Handy–Bessis bounds for the Cornell potential −0.5/r + 2r (three dimensions, ℓ = 0)

A particle in three dimensions has H = p² + V(r), with V = −0.5/r + 2r and ħ = 2m = 1. Its angular momentum is ℓ = 0. Bound the lowest level of this sector, E₀.

Bounds, including derived ones, are rounded outwards (lower ones down, upper ones up). Widths and widening factors come from the printed numbers.

The reduced radial function u obeys −u″ + Uu = Eu, with U = V, and vanishes at the origin like r. The lowest state has no node, so μₜ = ∫rᵗ Gu dr, with G = r, are the moments of a positive measure. For a test function Gh, (H − E)Gh = GR with
  R = −h″ − 2r⁻¹h′ + (2r − 0.5r⁻¹ − E)h.
At E = E₀, ∫GRu dr = 0. Taking h = rᵗ gives
  2μₜ₊₁ − Eμₜ − 0.5μₜ₋₁ − t(t + 1)μₜ₋₂ = 0
With μ₀ = 1, in terms of E and μ₁,
  μ₋₁ = −2E + 4μ₁
  μ₂ = 0.25 − 2E + 4μ₁ + 0.5Eμ₁
  μ₃ = 3 + 0.125E − E² + 0.25μ₁ + 2Eμ₁ + 0.25E²μ₁
  μ₄ = (1 + 16E + E² − 8E³ + 112μ₁ + 4Eμ₁ + 16E²μ₁ + 2E³μ₁)/16
  μ₅ = (104 − 638E + 8E² + E³ − 8E⁴ + 1282μ₁ + 288Eμ₁ + 6E²μ₁ + 16E³μ₁ + 2E⁴μ₁)/32

Their Hankel matrix must be positive, also when weighted by r⁻¹. For instance,
  μ₂ − μ₁² = 0.25 − 2E + 4μ₁ + 0.5Eμ₁ − μ₁² ≥ 0
  μ₁μ₃ − μ₂² = (−1 + 16E − 64E² + 16μ₁ + 254Eμ₁ + 16E²μ₁ − 252μ₁² − 32Eμ₁²)/16 ≥ 0
Where that fails, some h has R > 0, which the integral above forbids at E₀. At E = 2.5,
  h = r³ + 200r² − 1000r + 1470
  h′ = 3r² + 400r − 1000
  h″ = 6r + 400
  R = 2r⁴ + 397.5r³ − 2500.5r² + 5328r − 4375 + 1265r⁻¹
R is positive for r > 0, with minimum 69 at r ≈ 0.749. As h > 0 too, the local energy E + R/h exceeds E, and E₀ > 2.5 (Barta).
At E = 4.4,
  h = r⁵ + 1000r⁴ − 9000r³ + 23000r² + 2000r − 48000
  h′ = 5r⁴ + 4000r³ − 27000r² + 46000r + 2000
  h″ = 20r³ + 12000r² − 54000r + 46000
  R = 2r⁶ + 1995.6r⁵ − 22400.5r⁴ + 85070r³ − 112700r² − 8300r + 72200 + 20000r⁻¹
R is positive for r > 0, with minimum 940 at r ≈ 2.00. Here h changes sign at r ≈ 2.57. Kept only where h < 0, so that hR < 0, the test function is a trial state of energy below E, so E₀ < 4.4.
The table has the best bounds found as more moments are used, each with an exactly checked h. Diagonalization guides the search for E. The interval's width is relative to the first excitation energy in this sector, E₁ − E₀ ≈ 2.95.

moments up to | matrix size | E₀ | width | seconds
r² | 2 | none | — | 0.02
r⁴ | 3 | [2.66, 13.3] | 3.6 | 0.05
r⁶ | 4 | [3.03, 4.1] | 0.36 | 0.04
r⁸ | 5 | [3.116, 3.193] | 0.026 | 0.04
r¹⁰ | 6 | [3.139, 3.167] | 0.0095 | 0.04
r¹² | 7 | [3.1601, 3.1626] | 8.5×10⁻⁴ | 0.06
r¹⁴ | 8 | [3.16097, 3.1618] | 2.8×10⁻⁴ | 0.06
r¹⁶ | 9 | [3.161095, 3.161151] | 1.9×10⁻⁵ | 0.07
r²⁰ | 11 | [3.1611263, 3.1611275] | 4.1×10⁻⁷ | 0.1
r²⁴ | 13 | [3.16112687, 3.16112691] | 1.4×10⁻⁸ | 0.2

With moments up to r⁸: leaving out the matrix weighted by r⁻¹ widens the interval to [3.116, 3.32], by a factor of 2.6. Any positive factor may multiply both the measure and the test function, which changes the recursion. With moments up to r⁸, and factors scaled to the diagonalized state's size:

factor | E₀ | width
exp(−0.5r) | [3.127, 3.167] | 0.014
exp(−1.3r) | [3.1603, 3.169] | 0.0029
exp(−3r) | [3.1585, 3.1619] | 0.0012

With the factor exp(−3r),
  R = −h″ + (6 − 2r⁻¹)h′ + (2r − 9 + 5.5r⁻¹ − E)h
  2μₜ₊₁ − [9 + E]μₜ + 0.5(12t + 11)μₜ₋₁ − t(t + 1)μₜ₋₂ = 0
At E = 3.14,
  h = r⁵ + 1000r⁴ + 2000r³ + 3300r² + 2755r + 1008
  h′ = 5r⁴ + 4000r³ + 6000r² + 6600r + 2755
  h″ = 20r³ + 12000r² + 12000r + 6600
  R = 2r⁶ + 1987.86r⁵ − 8104.5r⁴ + 11790r³ − 7552r² + 2320.3r − 354.62 + 34r⁻¹
R is positive for r > 0, with minimum 14 at r ≈ 0.470. Also h > 0, so E₀ > 3.14.
At E = 3.21,
  h = r⁵ − 5.5r⁴ − 3r³ − 10.5r² − 7.8r − 2.77
  h′ = 5r⁴ − 22r³ − 9r² − 21r − 7.8
  h″ = 20r³ − 66r² − 18r − 21
  R = 2r⁶ − 23.21r⁵ + 96.655r⁴ − 176.62r³ + 152.105r² − 58.052r + 7.1217 + 0.365r⁻¹
R is positive for r > 0, with minimum 0.065 at r ≈ 0.437. Here h changes sign at r ≈ 6.28, so E₀ < 3.21.

moments up to | E₀ with this factor | width | seconds
r² | ≥ −0.2 | — | 0.02
r⁴ | [2.93, 4.7] | 0.60 | 0.04
r⁶ | [3.144, 3.199] | 0.019 | 0.04
r⁸ | [3.1585, 3.1619] | 0.0012 | 0.06
r¹⁰ | [3.161090, 3.16129] | 6.8×10⁻⁵ | 0.05
r¹² | [3.161117, 3.1611289] | 4.0×10⁻⁶ | 0.06
r¹⁴ | [3.16112677, 3.16112737] | 2.0×10⁻⁷ | 0.07

Together, these bounds put E₀ in [3.16112687, 3.16112691]. E₀ is concave in the coefficient of r⁻¹ in V, with slope ⟨r⁻¹⟩. The same method gives E₀ ≥ 3.044831 at −0.6 and E₀ ≥ 3.2752708 at −0.4. The chords to E₀ ≤ 3.16112691 at −0.5 put ⟨r⁻¹⟩ in [1.141, 1.163], and diagonalization gives 1.152.

Perturbation theory about the Coulomb potential −2.6/r, whose lowest state is r exp(−1.3r), multiplies that state by 1 + h₁ + h₂ + …, with
  h₁ = (273r − 100r²)/260
  h₂ = (28492203r² − 22482200r³ + 5070000r⁴)/68546400
Its partial sums, of the terms as rounded, compare with the best bounds on E₀ as follows.

order | energy term | sum | (sum − nearer bound)/(E₁ − E₀)
0 and 1 | 1088/325 ≈ 3.348 | 3.348 | 0.063
2 | ≈ −0.289 | 3.059 | −0.035
3 | ≈ 0.263 | 3.322 | 0.055
4 | ≈ −0.681 | 2.641 | −0.18
5 | ≈ 2.710 | 5.351 | 0.74
6 | ≈ −13.004 | −7.653 | −3.7

Let E* be the lowest level for ℓ = 1. With test functions r² exp(−3r) h,
  R = −h″ + (6 − 4r⁻¹)h′ + (2r − 9 + 11.5r⁻¹ − E)h
  2μₜ₊₁ − [9 + E]μₜ + 0.5(12t + 23)μₜ₋₁ − t(t + 3)μₜ₋₂ = 0
  μ₋₁ = (18 + 2E − 4μ₁)/23
  μ₂ = (−661 + 16E + 382μ₁ + 46Eμ₁)/92
  μ₃ = (−5029 − 517E + 16E² + 1276μ₁ + 796Eμ₁ + 46E²μ₁)/184
At E = 4.97,
  h = r⁵ + 100r⁴ + 100r³ + 200r² + 150r + 57
  h′ = 5r⁴ + 400r³ + 300r² + 400r + 150
  h″ = 20r³ + 1200r² + 600r + 400
  R = 2r⁶ + 186.03r⁵ − 1155.5r⁴ + 2513r³ − 2344r² + 918.5r − 171.29 + 55.5r⁻¹
R is positive for r > 0, with minimum 3.0 at r ≈ 0.927. Also h > 0, so E* > 4.97.
At E = 5.1,
  h = r⁵ − 7r⁴ + 4r³ − 10r² − 3.4r − 1
  h′ = 5r⁴ − 28r³ + 12r² − 20r − 3.4
  h″ = 20r³ − 84r² + 24r − 20
  R = 2r⁶ − 28.1r⁵ + 148.2r⁴ − 364.9r³ + 448.2r² − 261.06r + 54.6 + 2.1r⁻¹
R is positive for r > 0, with minimum 0.35 at r ≈ 0.745. Here h changes sign at r ≈ 6.64, so E* < 5.1.
Moments up to r¹⁴ put E* in [5.00731519, 5.0073173], and E* − E₀ in [1.84618828, 1.84619043].